Three-index conditions on a few orbitals: tetrafluorohydrazine (N₂F₄) with N1–F2 and N2–F4 at 1.6 Å, (8e, 8o)

The model geometry is C2, with these bond lengths in Å: N1–F1, N2–F3 1.42; N1–F2, N2–F4 1.36; N1–N2 1.30. Angles: F1–N1–N2 118°, F2–N1–N2 110°. Dihedrals: F1–N1–N2–F3 −41°, F2–N1–N2–F3 77°. From there N1–F2 and N2–F4 are set to 1.6 Å, the pieces moving rigidly. H is the Coulomb Hamiltonian of 8 electrons in the 8 natural orbitals of a ¹A CASSCF/6-31G solution, with 21 inner orbitals (11 a, 10 b) kept full. This finite model is defined by its integrals in double precision, and its lower bounds say nothing about the continuum.

Orbitals (C2 labels; main atomic weights):
1 (a): σ(N1–F1, N2–F3); F1/F3 2p 54%, N 2p 41%
2 (b): σ(N1–F1, N2–F3); F1/F3 2p 63%, N 2p 34%
3 (b): σ(N1–F2, N2–F4); F2/F4 2p 46%, N 2p 46%
4 (a): σ(N1–F2, N2–F4); F2/F4 2p 69%, N 2p 29%
5 (b): σ*(N1–F2, N2–F4); F2/F4 2p 52%, N 2p 32%
6 (a): σ*(N1–F2, N2–F4); N 2p 48%, F2/F4 2p 26%
7 (a): σ*(N1–F1, N2–F3); N 2p 54%, F1/F3 2p 30%
8 (b): mixed; N 2p 58%, F1/F3 2p 30%

The determinant Φ with occupations |22220000⟩ lies at −506.0468 hartree. E is H's lowest singlet eigenvalue, in millihartree (mEh) from there, and −E will be called the correlation energy. On which orbitals must T1 and T2′ be imposed to mend the DQG lower bound?

Energy bounds are rounded outwards (lower ones down, upper ones up). The gaps and percentages that follow come from the printed numbers.

⟨H⟩ is linear in the one- and two-electron density matrices (the moments), so its minimum under conditions that every state obeys is a lower bound, here certified in interval arithmetic. The minimizing moments are called the optimum. With annihilators a, occupations n = a†a and their total N, ⟨B†B⟩ ≥ 0 for any linear combination B of monomials aa (D), a†a† (Q) or a†a (G). For aaa (T1) or a†aa (T2), the three-electron terms cancel in ⟨B†B + BB†⟩ ≥ 0. T2′ is ⟨B†B + CC†⟩ ≥ 0, where C is of type a†aa and B adds single annihilators to it. The moments are spin-invariant, and obey the sum rules ⟨X(N − 8)⟩ = ⟨XS_z⟩ = 0 for X = 1 or a†a.

Full CI (900 ¹A functions) gives a state Ψ with the leading weights |22220000⟩ 0.817, |22111100⟩ 0.045, |22202000⟩ 0.038, |11220011⟩ 0.016, |22022000⟩ 0.010, |11220101⟩ 0.0064 and occupations 1.942, 1.932, 1.895, 1.839, 0.170, 0.104, 0.062, 0.056. Ψ proves E ≤ −224.386 and is numerically exact, so a lower bound's gap to that is its own slack. DQG gives E ≥ −237.36 in 0.3 s, a gap of 12.974 mEh, or 5.8% of the correlation energy.

Restricted to k orbitals, T1 and T2′ are matrices with one row for each operator, or k(2k² − k + 1) spin-adapted rows. The DQG optimum, with (uncertified) occupations 1.938, 1.923, 1.894, 1.825, 0.179, 0.109, 0.070, 0.061, violates them by over 10⁻⁵ on 0 of the 28 pairs, 22 of the 56 triples and 65 of the 70 quadruples of orbitals. An eigenvalue is the least value of a condition's mean square over B with coefficients of norm 1. Each line below adds the conditions on one of the most violated sets to DQG, or on all sets of a size at once, as separate matrices.
orbitals | rows | lowest eigenvalue | E ≥ | DQG gap closed
{3,4,8} | 48 | −0.0078 | −237.30 | 0.5%
{2,3,4} | 48 | −0.0071 | −237.32 | 0.3%
{3,4,5} | 48 | −0.0066 | −236.83 | 4.1%
{3,4,5,6} | 116 | −0.012 | −236.46 | 6.9%
{2,3,5,8} | 116 | −0.011 | −237.26 | 0.8%
{1,4,5,8} | 116 | −0.010 | −237.29 | 0.5%
{3,4,5,8} | 116 | −0.0093 | −236.62 | 5.7%
all pairs | 392 | – | −237.36 | 0%
all triples | 2688 | – | −236.67 | 5.3%
all quadruples | 8120 | – | −235.56 | 14%

Now grow the best of those quadruples, 3, 4 [σ(N1–F2, N2–F4)] and 5, 6 [σ*(N1–F2, N2–F4)], by adding each time the orbital that exposes the lowest eigenvalue. The DQG optimum violates T1 on the set. Take B₁ = a₆↑a₅↓a₄↑ and B₂ = a₆↑a₅↑a₄↓ (braces are anticommutators).
rounded mean of | Ψ | DQG
{B₁†, B₁} = n₄↑n₅↓n₆↑ + (1−n₄↑)(1−n₅↓)(1−n₆↑) = 1 − n₄↑ − n₅↓ − n₆↑ + n₄↑n₅↓ + n₄↑n₆↑ + n₅↓n₆↑ | 0.0238 | 0.0138
{B₂†, B₂} = n₄↓n₅↑n₆↑ + (1−n₄↓)(1−n₅↑)(1−n₆↑) | 0.0042 | 0.0008
{B₁†, B₂} = [n₆↑ + (1−n₆↑)]a†₄↑a†₅↓a₅↑a₄↓ = a†₄↑a†₅↓a₅↑a₄↓ | 0.0039 | 0.0070
In the last column the cross term's size exceeds the Cauchy–Schwarz limit √(0.0138×0.0008) = 0.0033. For B = B₁ − 2B₂, ⟨B†B + BB†⟩ = 0.0138 + 4×0.0008 − 4×0.0070 = −0.0110, against 0.0250 in Ψ.
The DQG optimum violates T2′ on the set. Take B₁ = a†₄↓a₅↑a₃↑ and B₂ = a†₃↓a₅↑a₄↑.
rounded mean of | Ψ | DQG
{B₁†, B₁} = n₃↑(1−n₄↓)n₅↑ + (1−n₃↑)n₄↓(1−n₅↑) = n₄↓ − n₃↑n₄↓ + n₃↑n₅↑ − n₄↓n₅↑ | 0.0505 | 0.0575
{B₂†, B₂} = (1−n₃↓)n₄↑n₅↑ + n₃↓(1−n₄↑)(1−n₅↑) | 0.0209 | 0.0148
{B₁†, B₂} = −[n₅↑ + (1−n₅↑)]a†₃↑a†₃↓a₄↓a₄↑ = −a†₃↑a†₃↓a₄↓a₄↑ | −0.0292 | −0.0308
In the last column the cross term's size exceeds the Cauchy–Schwarz limit √(0.0575×0.0148) = 0.0292. For B = B₁ + 2B₂, ⟨B†B + BB†⟩ = 0.0575 + 4×0.0148 − 4×0.0308 = −0.0065, against 0.0173 in Ψ. With 116 rows on {3,4,5,6} (0.7 s), E ≥ −236.46: 6.9% of the DQG gap is closed.

Adding orbital 1, 2, 7 or 8 would expose an eigenvalue of −0.0053, −0.0098, −0.0084 or −0.0089, so 2 [σ(N1–F1, N2–F3)] is next. The previous optimum violates T1 on the enlarged set. Take B₁ = a₆↑a₅↑a₂↑ and B₂ = a₆↑a₅↑a₃↑.
rounded mean of | Ψ | optimum
{B₁†, B₁} = n₂↑n₅↑n₆↑ + (1−n₂↑)(1−n₅↑)(1−n₆↑) = 1 − n₂↑ − n₅↑ − n₆↑ + n₂↑n₅↑ + n₂↑n₆↑ + n₅↑n₆↑ | 0.0272 | 0.0223
{B₂†, B₂} = n₃↑n₅↑n₆↑ + (1−n₃↑)(1−n₅↑)(1−n₆↑) | 0.0044 | 0.0020
{B₁†, B₂} = [n₅↑n₆↑ − (1−n₅↑)(1−n₆↑)]a†₂↑a₃↑ = −(1 − n₅↑ − n₆↑)a†₂↑a₃↑ | 0.0060 | 0.0079
In the last column the cross term's size exceeds the Cauchy–Schwarz limit √(0.0223×0.0020) = 0.0067. For B = B₁ − 3B₂, ⟨B†B + BB†⟩ = 0.0223 + 9×0.0020 − 6×0.0079 = −0.0071, against 0.0308 in Ψ.
The previous optimum violates T2′ on the enlarged set. Take B₁ = a†₄↓a₃↑a₂↓ and B₂ = a†₃↓a₄↑a₂↓.
rounded mean of | Ψ | optimum
{B₁†, B₁} = n₂↓n₃↑(1−n₄↓) + (1−n₂↓)(1−n₃↑)n₄↓ = n₄↓ + n₂↓n₃↑ − n₂↓n₄↓ − n₃↑n₄↓ | 0.0505 | 0.0641
{B₂†, B₂} = n₂↓(1−n₃↓)n₄↑ + (1−n₂↓)n₃↓(1−n₄↑) | 0.0238 | 0.0130
{B₁†, B₂} = −[n₂↓ + (1−n₂↓)]a†₃↑a†₃↓a₄↓a₄↑ = −a†₃↑a†₃↓a₄↓a₄↑ | −0.0292 | −0.0309
In the last column the cross term's size exceeds the Cauchy–Schwarz limit √(0.0641×0.0130) = 0.0289. For B = B₁ + 2B₂, ⟨B†B + BB†⟩ = 0.0641 + 4×0.0130 − 4×0.0309 = −0.0075, against 0.0289 in Ψ. With 230 rows on {2,3,4,5,6} (0.5 s), E ≥ −236.12: 9.6% of the DQG gap is closed.

Adding orbital 1, 7 or 8 would expose an eigenvalue of −0.0082, −0.0094 or −0.014, so 8 [mixed] is next. The previous optimum violates T1 on the enlarged set. Take B₁ = a₅↑a₄↓a₃↑, B₂ = a₈↓a₄↑a₃↑ and B₃ = a₅↓a₄↑a₃↑.
rounded mean of | Ψ | optimum
{B₁†, B₁} = n₃↑n₄↓n₅↑ + (1−n₃↑)(1−n₄↓)(1−n₅↑) = 1 − n₃↑ − n₄↓ − n₅↑ + n₃↑n₄↓ + n₃↑n₅↑ + n₄↓n₅↑ | 0.0247 | 0.0208
{B₂†, B₂} = n₃↑n₄↑n₈↓ + (1−n₃↑)(1−n₄↑)(1−n₈↓) | 0.0265 | 0.0190
{B₃†, B₃} = n₃↑n₄↑n₅↓ + (1−n₃↑)(1−n₄↑)(1−n₅↓) | 0.0035 | 0.0031
{B₁†, B₂} = [n₃↑ + (1−n₃↑)]a†₄↓a†₅↑a₈↓a₄↑ = a†₄↓a†₅↑a₈↓a₄↑ | 0.0006 | 0.0016
{B₁†, B₃} = [n₃↑ + (1−n₃↑)]a†₄↓a†₅↑a₅↓a₄↑ = a†₄↓a†₅↑a₅↓a₄↑ | 0.0039 | 0.0050
{B₂†, B₃} = [n₃↑n₄↑ − (1−n₃↑)(1−n₄↑)]a†₈↓a₅↓ = −(1 − n₃↑ − n₄↑)a†₈↓a₅↓ | −0.0060 | −0.0081
For B = B₁ − B₂ − 3B₃, the last column gives ⟨B†B + BB†⟩ = 0.0208 + 0.0190 + 9×0.0031 − 2×0.0016 − 6×0.0050 − 6×0.0081 = −0.0141, against 0.0221 in Ψ.
The previous optimum violates T2′ on the enlarged set. Take B₁ = a†₃↓a₈↓a₄↑ and B₂ = a†₄↓a₈↓a₃↑.
rounded mean of | Ψ | optimum
{B₁†, B₁} = (1−n₃↓)n₄↑n₈↓ + n₃↓(1−n₄↑)(1−n₈↓) = n₃↓ − n₃↓n₄↑ − n₃↓n₈↓ + n₄↑n₈↓ | 0.0500 | 0.0597
{B₂†, B₂} = n₃↑(1−n₄↓)n₈↓ + (1−n₃↑)n₄↓(1−n₈↓) | 0.0225 | 0.0141
{B₁†, B₂} = −[n₈↓ + (1−n₈↓)]a†₄↑a†₄↓a₃↓a₃↑ = −a†₄↑a†₄↓a₃↓a₃↑ | −0.0292 | −0.0307
In the last column the cross term's size exceeds the Cauchy–Schwarz limit √(0.0597×0.0141) = 0.0290. For B = B₁ + 2B₂, ⟨B†B + BB†⟩ = 0.0597 + 4×0.0141 − 4×0.0307 = −0.0067, against 0.0232 in Ψ. With 402 rows on {2,3,4,5,6,8} (0.9 s), E ≥ −234.96: 18% of the DQG gap is closed.

Adding orbital 1 or 7 would expose an eigenvalue of −0.014 or −0.012, so 1 [σ(N1–F1, N2–F3)] is next. With 644 rows on {1,2,3,4,5,6,8} (2.0 s), E ≥ −231.41: 46% of the DQG gap is closed.

Orbital 7 [σ*(N1–F1, N2–F3)] comes last. With 968 rows on {1,2,3,4,5,6,7,8} (5.4 s), E ≥ −224.872: 96% of the DQG gap is closed, and 0.486 mEh (0.22% of the correlation energy) is left.

Leaving one orbital out loses part of the full gain, from DQG to T1 and T2′ on all orbitals:
orbital | occupation in Ψ | E ≥ | share of the full gain lost
1 [σ(N1–F1, N2–F3)] | 1.942 | −231.24 | 51%
2 [σ(N1–F1, N2–F3)] | 1.932 | −231.23 | 51%
3 [σ(N1–F2, N2–F4)] | 1.895 | −232.23 | 59%
4 [σ(N1–F2, N2–F4)] | 1.839 | −231.49 | 53%
5 [σ*(N1–F2, N2–F4)] | 0.170 | −231.52 | 53%
6 [σ*(N1–F2, N2–F4)] | 0.104 | −232.56 | 62%
7 [σ*(N1–F1, N2–F3)] | 0.062 | −231.41 | 52%
8 [mixed] | 0.056 | −231.60 | 54%